Lattice gas on the breathing kagome lattice, with V₁, V₂, V₄ and W

The infinite breathing kagome lattice has sites (0,0), (2,0), (0,2), repeated with periods (5,0) and (0,5), with metric R² = x² + xy + y². Each site has an occupation n = 0 or 1, and H = Σ V nᵢnⱼ + Σ W nᵢnⱼnₖ, counting each pair once, with couplings labelled by symmetry class. W acts on every image of the equilateral triangle (0,−3), (−3,0), (0,0) (1/3 per site).

class | R² | example | pairs per site
1 | 4 | (0,0) to (2,0) | 1
2 | 9 | (−3,0) to (0,0) | 1
4 | 25 | (0,0) to (5,0) | 2

Bound the least energy per site E₀ at each density θ from 0 to 1, for (V₁, V₂, V₄, W) = (20, −13, 7, −5), (6, 2, 1, 1), (6, 4, 4, −1), (20, 12, 15, 2) and (5, 1, 1, −1).

With spatial averages θ = ⟨n⟩, P = ⟨nᵢnⱼ⟩ and T = ⟨nᵢnⱼnₖ⟩, the energy per site is E = V₁P₁ + V₂P₂ + 2V₄P₄ + (1/3)WT. An inequality that holds in every state of a small cluster can be averaged over all the cluster's symmetry images. That makes it a linear constraint on these moments in any configuration, periodic or not. Below, a, b, c, … are the values on a cluster's sites, in order, and brackets give the classes of their pairs. Coexisting domains of two structures attain the chord between their points (θ, E). Kanamori's method proves a chord to be E₀ by writing E minus the chord as a sum of nonnegative terms.

For (20, −13, 7, −5), E = 20P₁ − 13P₂ + 14P₄ − (5/3)T. A search of periodic cells suggests these structures, with moments (θ, P₁, P₂, P₄, T):
I: the empty lattice; (0, 0, 0, 0, 0); E = 0
II: particles only where x − y ≡ 0 mod 3 (9-site cell); (1/3, 0, 1/3, 0, 1/3); E = −44/9
III: vacancies only where x − y ≡ 0 mod 3 (9-site cell); (2/3, 1/3, 2/3, 1/3, 2/3); E = 14/9
IV: the full lattice; (1, 1, 1, 1, 1); E = 58/3

On the straight row a (−3,0), b (0,0), c (2,0) [bc in class 1; ab in 2; ac in 4], the integer N = b+c−a has ⟨N⟩ = θ and ⟨N²⟩ = 3θ + 2P₁ − 2P₂ − 2P₄, so N(N−1) ≥ 0 gives L₁ = θ + P₁ − P₂ − P₄ ≥ 0.
On the equilateral triangle a (0,−3), b (−3,0), c (0,0) [all pairs in class 2; abc in T], ⟨ab(1−c) + ac(1−b) + bc(1−a)⟩ = 3P₂ − 3T, so L₂ = P₂ − T ≥ 0.
Chord I–II is exact, as E + (44/3)θ = (44/3)L₁ + (5/3)L₂ + (16/3)P₁ + (86/3)P₄ ≥ 0.
On the sites of L₁, (a−b+c)(a−b+c−1) ≥ 0 gives L₃ = θ − P₁ − P₂ + P₄ ≥ 0.
On (0,0), (2,0), (0,2) [all pairs in class 1], (a+b+c−1)(a+b+c−2) ≥ 0 gives L₄ = 1 − 3θ + 3P₁ ≥ 0.
Chord II–III is exact, as E − ((58/3)θ − 34/3) = (1/3)L₁ + (5/3)L₂ + (43/3)L₃ + (34/3)L₄ ≥ 0.
On (0,0), (2,0) [in class 1], L₅ = ⟨(1−a)(1−b)⟩ = 1 − 2θ + P₁ ≥ 0.
Chord III–IV is exact, as E − ((160/3)θ − 34) = (1/3)L₁ + (5/3)L₂ + (43/3)L₃ + 34L₅ ≥ 0.

So at chemical potential μ the ground state has θ = 1/3 for −44/3 < μ < 58/3 and θ = 2/3 for 58/3 < μ < 160/3. A linear program at fixed θ also bounds E₀, starting from the range that the one-site moment leaves each term alone (Fréchet's inequalities). At the θ of II and III these already give E₀ ≥ −44/9 and 14/9, which they attain. The L add nothing there.

For (6, 2, 1, 1), E = 6P₁ + 2P₂ + 2P₄ + (1/3)T. The candidates are:
I: θ = 0, E = 0
V: particles only where x − y ≡ 0, 7, 8 mod 15 (9-site cell); (1/3, 0, 0, 0, 0); E = 0
VI: vacancies only where x − y ≡ 0, 7, 8 mod 15 (9-site cell); (2/3, 1/3, 1/3, 1/3, 0); E = 10/3
IV: θ = 1, E = 31/3

Chord I–V is exact, as E = 6P₁ + 2P₂ + 2P₄ + (1/3)T ≥ 0.
On the sites of L₁, (a+b+c−1)(a+b+c−2) ≥ 0 gives L₆ = 1 − 3θ + P₁ + P₂ + P₄ ≥ 0.
Chord V–VI is exact, as E − (10θ − 10/3) = (4/3)L₄ + 2L₆ + (1/3)T ≥ 0.
On (0,0), (5,0) [in class 4], L₇ = ⟨(1−a)(1−b)⟩ = 1 − 2θ + P₄ ≥ 0.
On (−3,0), (0,0) [in class 2], L₈ = ⟨(1−a)(1−b)⟩ = 1 − 2θ + P₂ ≥ 0.
On the sites of L₂, ⟨a(1−b)(1−c) + b(1−a)(1−c) + c(1−a)(1−b)⟩ = 3θ − 6P₂ + 3T, so L₉ = θ − 2P₂ + T ≥ 0.
Chord VI–IV is exact, as E − (21θ − 32/3) = 6L₅ + 2L₇ + (8/3)L₈ + (1/3)L₉ ≥ 0.
So θ = 1/3 for 0 < μ < 10 and θ = 2/3 for 10 < μ < 21.

For (6, 4, 4, −1), E = 6P₁ + 4P₂ + 8P₄ − (1/3)T. The candidates are:
I: θ = 0, E = 0
V: θ = 1/3, E = 0
VII: particles only at (0,0), (2,0), (0,2), (5,2), (2,5), (5,5), with periods (10,0), (0,10) (12-site cell); (1/2, 1/4, 1/4, 0, 1/4); E = 29/12
VI: θ = 2/3, E = 6
IV: θ = 1, E = 53/3

Chord I–V is exact, as E = (1/3)L₂ + 6P₁ + (11/3)P₂ + 8P₄ ≥ 0.
On a (0,0), b (2,0), c (5,0), d (7,0), e (0,2), f (5,2), g (0,5), k (2,5), l (0,7), add these lines, whose means follow the arrows:
  −2(a + b + c + d + e + f + g + k + l) → −18θ
  ab + ae + be + cd + cf + df + gk + gl + kl → 9P₁
  bc + eg + fk → 3P₂
  ac + ag + bd + dk + el + fl → 6P₄
Over 2⁹ states the least sum is −6, so L₁₀ = 2 − 6θ + 3P₁ + P₂ + 2P₄ ≥ 0.
Chord V–VII is exact, as E − ((29/2)θ − 29/6) = (1/3)L₂ + (5/2)L₆ + (7/6)L₁₀ + (19/6)P₄ ≥ 0.
On the sites of L₂, L₁₁ = ⟨(1−a)(1−b)(1−c)⟩ = 1 − 3θ + 3P₂ − T ≥ 0.
Chord VII–VI is exact, as E − ((43/2)θ − 25/3) = (3/2)L₆ + (7/2)L₇ + (3/2)L₁₀ + (1/3)L₁₁ ≥ 0.
Chord VI–IV is exact, as E − (35θ − 52/3) = 6L₅ + 8L₇ + 3L₈ + (1/3)L₁₁ ≥ 0.
So θ = 1/3 for 0 < μ < 29/2, θ = 1/2 for 29/2 < μ < 43/2 and θ = 2/3 for 43/2 < μ < 35. At θ = 1/2 the linear program's bound, with Fréchet's inequalities always kept, drops from 29/12 to 7/3 without L₆ and 20/9 without L₁₀. No other single L matters there.

For (20, 12, 15, 2), E = 20P₁ + 12P₂ + 30P₄ + (2/3)T. The candidates are:
I: θ = 0, E = 0
V: θ = 1/3, E = 0
VIII: particles only at (−3,0), (0,0), (0,2), (5,2), (−3,5), (5,5), with periods (10,0), (0,10) (12-site cell); (1/2, 1/4, 1/4, 0, 0); E = 8
VI: θ = 2/3, E = 62/3
IV: θ = 1, E = 188/3

Chord I–V is exact, as E = 20P₁ + 12P₂ + 30P₄ + (2/3)T ≥ 0.
Chord V–VIII is exact, as E − (48θ − 16) = 8L₆ + 4L₁₀ + 14P₄ + (2/3)T ≥ 0.
Chord VIII–VI is exact, as E − (76θ − 30) = 10L₆ + (40/3)L₇ + (2/3)L₉ + (10/3)L₁₀ ≥ 0.
Chord VI–IV is exact, as E − (126θ − 190/3) = 20L₅ + 30L₇ + (40/3)L₈ + (2/3)L₉ ≥ 0.
So θ = 1/3 for 0 < μ < 48, θ = 1/2 for 48 < μ < 76 and θ = 2/3 for 76 < μ < 126. At θ = 1/2 the linear program's bound drops from 8 to 68/9 without L₆ and 67/9 without L₁₀. No other single L matters there.

For (5, 1, 1, −1), E = 5P₁ + P₂ + 2P₄ − (1/3)T. The candidates are:
I: θ = 0, E = 0
V: θ = 1/3, E = 0
IX: particles only at (0,−3), (5,−3), (−3,0), (0,0), (−3,5), with periods (10,0), (0,10) (12-site cell); (5/12, 1/12, 1/4, 0, 1/4); E = 7/12
X: particles only where 2x − y ≡ 0, 3, 4, 10, 13, 15, 23, 24, 29 mod 30 (18-site cell); (1/2, 1/6, 1/3, 1/12, 1/3); E = 11/9
XI: vacancies only at (0,0), (0,2), (5,2), (2,5), (5,5), with periods (10,0), (0,10) (12-site cell); (7/12, 1/4, 5/12, 1/6, 1/4); E = 23/12
VI: θ = 2/3, E = 8/3
IV: θ = 1, E = 23/3

Chord I–V is exact, as E = (1/3)L₂ + 5P₁ + (2/3)P₂ + 2P₄ ≥ 0.
Chord V–IX is exact, as E − (7θ − 7/3) = (1/3)L₂ + L₄ + (2/3)L₁₀ + (2/3)P₄ ≥ 0.
On a (0,−3), b (−3,0), c (2,0), d (0,2) [cd in 1; ab in 2; bc, da in 4], one of a = b, b ≠ c, c ≠ d, d ≠ a must fail. Their failure rates obey (2θ − 2P₂) + 2(1 − 2θ + 2P₄) + (1 − 2θ + 2P₁) ≥ 1, or L₁₂ = 1 − 2θ + P₁ − P₂ + 2P₄ ≥ 0.
Chord IX–X is exact, as E − ((23/3)θ − 47/18) = (1/3)L₂ + (7/9)L₄ + (5/6)L₁₀ + (1/6)L₁₂ ≥ 0.
On a (0,−3), b (−3,0), c (0,0), d (2,0), e (0,2), add:
  −(a + b) − 2(c + d + e) → −8θ
  cd + ce + de → 3P₁
  ac + bc → 2P₂
  ae + bd → 2P₄
  −abc → −T
Over 2⁵ states the least sum is −3, so L₁₃ = 3 − 8θ + 3P₁ + 2P₂ + 2P₄ − T ≥ 0.
Chord X–XI is exact, as E − ((25/3)θ − 53/18) = (7/9)L₄ + (1/2)L₁₀ + (1/6)L₁₂ + (1/3)L₁₃ ≥ 0.
Chord XI–VI is exact, as E − (9θ − 10/3) = L₄ + (2/3)L₇ + (1/3)L₁₀ + (1/3)L₁₃ ≥ 0.
Chord VI–IV is exact, as E − (15θ − 22/3) = 5L₅ + 2L₇ + (1/3)L₁₁ ≥ 0.
So θ = 1/3 for 0 < μ < 7, θ = 5/12 for 7 < μ < 23/3, θ = 1/2 for 23/3 < μ < 25/3, θ = 7/12 for 25/3 < μ < 9 and θ = 2/3 for 9 < μ < 15.

The searches whose results were kept took 0.7 s.